Entropy of a four-colour plaquette model on the square lattice

Each site of the infinite square lattice has one of the colours a, b, c, d. Counting the distinct colours in it, each 2×2 block has Boltzmann weight 1 with one colour or two colours; and is otherwise forbidden. Bound κ = lim Z^(1/N), where Z sums these weights on a rectangle of N sites with free boundaries. The entropy per site is ln κ.

Bounds are rounded outwards (lower ones down, upper ones up). Gaps and percentages come from the printed numbers.

Let λₙ and μₙ be the growth factors of Z per row on an open strip and on a cylinder, with rows of n sites. Building Z column by column instead uses a matrix S that is symmetric, because the weights are mirror symmetric. Rayleigh's principle for S, with half of a strip as trial vector, gives κ^(n−m) ≥ λₙ/λₘ for odd m < n, and tr Sⁿ gives κⁿ ≤ μₙ for even n (Calkin–Wilf).

Each growth factor is the top eigenvalue of a transfer matrix T. Rows equivalent under spatial symmetry or any permutation of the states form one class, as do those joined by a slash, which continue alike. Entry (i, j) sums the weights of all rows of class j that can follow one of class i. Rows that are forbidden, or that nothing can follow, are left out.

Strip of 1, on a alone: λ₁ = 4.
Strip of 2, on aa, ab: T = [4 6; 2 2], so λ₂ = 3 + √13 ≈ 6.6056. Closing it changes nothing, so μ₂ = λ₂.
Strip of 3, on aaa, aab, aba, abc: T = [4 12 6 6; 2 6 2 2; 2 4 2 0; 1 2 0 1] maps (30, 14, 11, 5) to (384, 176, 138, 63), so 138/11 ≤ λ₃ ≤ 384/30. Numerically, λ₃ ≈ 12.650.
Cylinder of 3, on aaa, aab, abc: T = [4 18 0; 2 6 0; 0 0 1] has the characteristic factor x² − 10x − 12, so μ₃ = 5 + √37 ≈ 11.083.
Strip of 4, on aaaa, aaab, aaba, aabb, aabc, abab/abba, abac, abbc, abca, abcd: T = [4 12 12 6 12 12 12 6 0 0; 2 6 6 4 4 4 4 2 0 0; 2 6 4 2 2 4 2 2 0 0; 2 8 4 2 4 4 4 4 2 2; 1 2 1 1 3 0 1 1 1 1; 2 4 4 2 0 4 0 0 0 0; 1 2 1 1 1 0 1 1 0 0; 1 2 2 2 2 0 2 1 0 0; 0 0 0 1 2 0 0 0 1 0; 0 0 0 1 2 0 0 0 0 1] maps (224, 104, 84, 102, 32, 68, 29, 39, 7, 7) to (5546, 2578, 2084, 2520, 796, 1676, 718, 965, 173, 173), so 1676/68 ≤ λ₄ ≤ 796/32. Numerically, λ₄ ≈ 24.761.
Cylinder of 4, on aaaa, aaab, aabb/abab, aabc, abac, abcd: T = [4 24 18 0 12 0; 2 10 6 0 2 0; 2 8 6 0 0 0; 0 0 0 3 0 0; 1 2 0 0 1 0; 0 0 0 0 0 1] has the characteristic factor x⁴ − 21x³ − 4x² + 168x − 120, so μ₄ ≈ 20.818.

Each eigenvalue lies between a Rayleigh quotient and the largest ratio (Tv)ᵢ/vᵢ of a positive vector (Collatz–Wielandt), and what follows uses those enclosures unrounded, or the exact values. The table takes the best m, and gives the least gap so far in ln κ over the entropy, Δ ≈ 0.71 per site. The time at n = 5 includes finding μ₅.
n | m | κ ≥ | κ ≤ | gap/Δ | time
2 | 1 | 1.6513 | 2.5702 | 62% | <0.01 s
3 | 1 | 1.7783 | – | 52% | <0.01 s
4 | 3 | 1.9574 | 2.1361 | 12% | <0.01 s
5 | 3 | 1.9731 | – | 11% | 0.01 s
6 | 5 | 2.0013 | 2.0725 | 4.9% | 0.03 s
7 | 5 | 2.0052 | – | 4.6% | 0.04 s
8 | 7 | 2.0139 | 2.0524 | 2.7% | 0.6 s
9 | 7 | 2.0155 | – | 2.6% | 1 s

The trial vector may also weight the states a, b, c, d along each side of the strip: (0, 1, 1, 0) lifts √(λ₃/λ₁) from 1.7783 to 2.0090, and (1, 3, 3, 1) lifts √(λ₅/λ₃) from 1.9731 to 2.0271.

Altogether 2.0271 ≤ κ ≤ 2.0524, so 0.706 ≤ ln κ ≤ 0.720. Averaging each interaction independently, like Pauling, gives κ ≈ 4 × 11/32 = 1.3750, whose logarithm lies 55% of Δ below the lower bound.